Borromean windows of AAABC and its parts, in exponential wells

Particles move in the three-dimensional continuum at zero total momentum, with H = Σkᵢpᵢ² + gΣxᵢⱼ v(rᵢⱼ), p = −i∇ and v(r) = −exp(−r). Here k = ħ²/2m is 1/5 for A, 1 for B and 1/5 for C, and x is 0 for AA, 1 for AB, 0.28 for AC and 0.5 for BC. Like particles are bosons. For AAB, AAC, ABC, AAAB, AAAC, AABC and AAABC, numbered as written, bound the critical g above which H has negative spectrum. Which can be bound while none of their parts is?

Bounds are rounded outwards (lower ones down, upper ones up), which can only narrow a proved window. The table's ratios come from the printed bounds, and are also rounded outwards.

Counting nodes at zero energy shows that p² + gv first binds at g₀ ∈ [1.4457, 1.4458]. So a pair binds at g₀(kᵢ + kⱼ)/x, which is in [1.734, 1.735] for AB, [2.065, 2.066] for AC and [3.469, 3.470] for BC.
If the kinetic energy T is at least Σaᵢⱼpᵢⱼ², with each pᵢⱼ conjugate to rᵢⱼ, then H ≥ 0 for g ≤ g₀ min(a/x). The naive shares (kᵢ + kⱼ)/(number of bodies − 1) drop each pair's overall motion, and Hall and Post's (kᵢ + kⱼ)(mᵢ + mⱼ)/Σm do not. Better still, take a simplex with squared edges Dᵢⱼ, put (Dⱼₗ − Dᵢₗ)/2Dᵢⱼ of each spectator's pₗ into pᵢⱼ, match T whenever pᵢ = −pⱼ and the rest vanish, and tune D until a is nearly proportional to x. Shares and their equations are exact rationals, used unrounded, and decimals of a/x are rounded down. In the other direction, a trial state has negative energy above g = ⟨T⟩/⟨−Σxv⟩.

AAB. For AB, the naive a/x = 3/5 gives 0.867, and Hall and Post's 0.6545 gives 0.946. Edges D₁₂ = 24 and D₁₃ = 26 give p₁₂ = (p₁ − p₂)/2 and p₁₃ = (p₁ − p₃)/2 + (1/26)p₂. Matching needs
a₁₂ + 0.4260 a₁₃ ≈ 0.4
(1/4) a₁₂ + 1.2899 a₁₃ ≈ 1.2
so T = 0.004 p₁₂² + 0.9295 (p₁₃² + p₂₃²). Now a/x ≥ 0.9295, and nothing binds up to 1.343. A Gaussian with ⟨r²⟩ ≈ (14.0, 15.1) has ⟨T⟩ ≤ 0.2783 and ⟨Σxv⟩ ≤ −0.1366, so its energy is negative from g = 2.038.

AAC. For AC, the naive a/x = 5/7 gives 1.032, and Hall and Post's 20/21 gives 1.376. Edges D₁₂ = 38 and D₁₃ = 26 give p₁₂ = (p₁ − p₂)/2 and p₁₃ = (p₁ − p₃)/2 − (3/13)p₂. Matching needs
a₁₂ + (361/338) a₁₃ = 2/5
(1/4) a₁₂ + (725/676) a₁₃ = 2/5
so T = (4/1815) p₁₂² + (676/1815) (p₁₃² + p₂₃²). Now a/x ≥ 1.330, and nothing binds up to 1.922. A Gaussian with ⟨r²⟩ ≈ (22.1, 15.1) has ⟨T⟩ ≤ 0.1115 and ⟨Σxv⟩ ≤ −0.03826, so its energy is negative from g = 2.915.

ABC. For AB, AC and BC, the naive a/x = (3/5, 5/7, 6/5) gives 0.867, and Hall and Post's (0.6545, 1.298, 1.309) gives 0.946. Edges D₁₂ = 37, D₁₃ = 26 and D₂₃ = 46 give p₁₂ = (p₁ − p₂)/2 + (10/37)p₃, p₁₃ = (p₁ − p₃)/2 + (9/52)p₂ and p₂₃ = (p₂ − p₃)/2 − (11/92)p₁. Matching needs
a₁₂ + 0.1069 a₁₃ + 0.3839 a₂₃ ≈ 1.2
0.0528 a₁₂ + a₁₃ + 0.1447 a₂₃ ≈ 0.4
0.5933 a₁₂ + 0.4530 a₁₃ + a₂₃ ≈ 1.2
so T ≈ 0.9815 p₁₂² + 0.2770 p₁₃² + 0.4922 p₂₃². Now a/x ≥ (0.9814, 0.9891, 0.9844), and nothing binds up to 1.418. A Gaussian with ⟨r²⟩ ≈ (15.2, 11.5, 19.2) has ⟨T⟩ ≤ 0.2576 and ⟨Σxv⟩ ≤ −0.1193, so its energy is negative from g = 2.160.

AAAB. For AB, the naive a/x = 2/5 gives 0.578, and Hall and Post's 9/20 gives 0.650. Edges D₁₂ = 300 and D₁₄ = 301 give p₁₂ = (p₁ − p₂)/2 and p₁₄ = (p₁ − p₄)/2 + (1/602)(p₂ + p₃). Matching needs
(3/2) a₁₂ + 0.4967 a₁₄ ≈ 0.4
(1/2) a₁₂ + 1.5033 a₁₄ ≈ 1.2
so T ≈ 0.002647 (p₁₂² + p₁₃² + p₂₃²) + 0.7973 (p₁₄² + p₂₄² + p₃₄²). Now a/x ≥ 0.7973, and nothing binds up to 1.152. A Gaussian with ⟨r²⟩ ≈ (15.1, 15.1) has ⟨T⟩ ≤ 0.3585 and ⟨Σxv⟩ ≤ −0.2050, so its energy is negative from g = 1.749.

AAAC. For AC, the naive a/x = 10/21 gives 0.688, and Hall and Post's 5/7 gives 1.032. Edges D₁₂ = 136 and D₁₄ = 91 give p₁₂ = (p₁ − p₂)/2 and p₁₄ = (p₁ − p₄)/2 − (45/182)(p₂ + p₃). Matching needs
(3/2) a₁₂ + 1.1168 a₁₄ ≈ 0.4
(1/2) a₁₂ + 1.1278 a₁₄ ≈ 0.4
so T ≈ 0.003879 (p₁₂² + p₁₃² + p₂₃²) + 0.3530 (p₁₄² + p₂₄² + p₃₄²). Now a/x ≥ 1.260, and nothing binds up to 1.821. A Gaussian with ⟨r²⟩ ≈ (22.6, 15.1) has ⟨T⟩ ≤ 0.1593 and ⟨Σxv⟩ ≤ −0.05740, so its energy is negative from g = 2.776.

AABC. For AB, AC and BC, the naive a/x = (2/5, 10/21, 4/5) gives 0.578, and Hall and Post's (9/20, 25/28, 9/10) gives 0.650. Edges D₁₂ = 51, D₁₃ = 61, D₁₄ = 46 and D₃₄ = 67 give p₁₂ = (p₁ − p₂)/2, p₁₃ = (p₁ − p₃)/2 + (5/61)p₂ + (21/122)p₄, p₁₄ = (p₁ − p₄)/2 − (5/92)p₂ + (3/46)p₃ and p₃₄ = (p₃ − p₄)/2 − (15/134)(p₁ + p₂). Matching needs
a₁₂ + 0.3495 a₁₃ + 0.6146 a₁₄ ≈ 0.4
(1/4) a₁₂ + 1.3387 a₁₃ + 0.2033 a₁₄ + 0.3745 a₃₄ ≈ 1.2
(1/4) a₁₂ + 0.1156 a₁₃ + 1.1986 a₁₄ + 0.1506 a₃₄ ≈ 0.4
0.9035 a₁₃ + 0.6389 a₁₄ + a₃₄ ≈ 1.2
so T ≈ 0.005437 p₁₂² + 0.7566 (p₁₃² + p₂₃²) + 0.2117 (p₁₄² + p₂₄²) + 0.3811 p₃₄². Now a/x ≥ (0.7566, 0.7561, 0.7622), and nothing binds up to 1.093. A Gaussian with ⟨r²⟩ ≈ (13.4, 15.7, 12.3, 17.4) has ⟨T⟩ ≤ 0.3447 and ⟨Σxv⟩ ≤ −0.2073, so its energy is negative from g = 1.663.

AAABC. For AB, AC and BC, the naive a/x = (3/10, 5/14, 3/5) gives 0.433, and Hall and Post's (12/35, 0.6802, 24/35) gives 0.495. Edges D₁₂ = 89, D₁₄ = 97, D₁₅ = 76 and D₄₅ = 98 give p₁₂ = (p₁ − p₂)/2, p₁₄ = (p₁ − p₄)/2 + (4/97)(p₂ + p₃) + (11/97)p₅, p₁₅ = (p₁ − p₅)/2 − (13/152)(p₂ + p₃) + (1/152)p₄ and p₄₅ = (p₄ − p₅)/2 − (3/28)(p₁ + p₂ + p₃). Matching needs
(3/2) a₁₂ + 0.4209 a₁₄ + 0.6857 a₁₅ ≈ 0.4
(1/2) a₁₂ + 1.5859 a₁₄ + 0.2604 a₁₅ + 0.3686 a₄₅ ≈ 1.2
(1/2) a₁₂ + 0.1599 a₁₄ + 1.3436 a₁₅ + 0.1543 a₄₅ ≈ 0.4
1.1288 a₁₄ + 0.7699 a₁₅ + a₄₅ ≈ 1.2
so T ≈ 0.0003382 (p₁₂² + p₁₃² + p₂₃²) + 0.6512 (p₁₄² + p₂₄² + p₃₄²) + 0.1829 (p₁₅² + p₂₅² + p₃₅²) + 0.3242 p₄₅². Now a/x ≥ (0.6511, 0.6530, 0.6483), and nothing binds up to 0.937. A Gaussian with ⟨r²⟩ ≈ (14.7, 15.8, 12.7, 16.1) has ⟨T⟩ ≤ 0.4205 and ⟨Σxv⟩ ≤ −0.2949, so its energy is negative from g = 1.426.

Sums of correlated Gaussians (their number and time in brackets) give upper bounds. The last column is the critical g relative to the g at which one of the cluster's pairs first binds, so it is at most 1.
cluster | critical g ≥ | ≤, small basis | ≤, large basis | ratio
AAB | 1.343 | 1.575 (8, 0.2 s) | 1.568 (32, 1.7 s) | [0.774, 0.905]
AAC | 1.922 | 2.080 (8, 0.2 s) | 2.052 (32, 1.4 s) | [0.930, 0.994]
ABC | 1.418 | 1.706 (8, 0.2 s) | 1.671 (32, 1.1 s) | [0.817, 0.964]
AAAB | 1.152 | 1.428 (6, 0.3 s) | 1.421 (28, 5.0 s) | [0.663, 0.820]
AAAC | 1.821 | 2.059 (6, 0.4 s) | 2.025 (28, 5.1 s) | [0.881, 0.981]
AABC | 1.093 | 1.391 (10, 0.5 s) | 1.381 (48, 8.2 s) | [0.629, 0.797]
AAABC | 0.937 | 1.234 (6, 0.6 s) | 1.220 (28, 17 s) | [0.540, 0.704]
AAB is bound with no bound part for 1.568 < g ≤ 1.734. AAC is bound with no bound part for 2.052 < g ≤ 2.065. ABC is bound with no bound part for 1.671 < g ≤ 1.734. AAAB has negative spectrum before any pair does, but AAB is only excluded up to 1.343, so which of them binds first is undecided. AAAC has negative spectrum before any pair does, but AAC is only excluded up to 1.922, so which of them binds first is undecided. AABC has negative spectrum before any pair does, but AAB is only excluded up to 1.343, so which of them binds first is undecided. AAABC has negative spectrum before any pair does, but AABC is only excluded up to 1.093, so which of them binds first is undecided.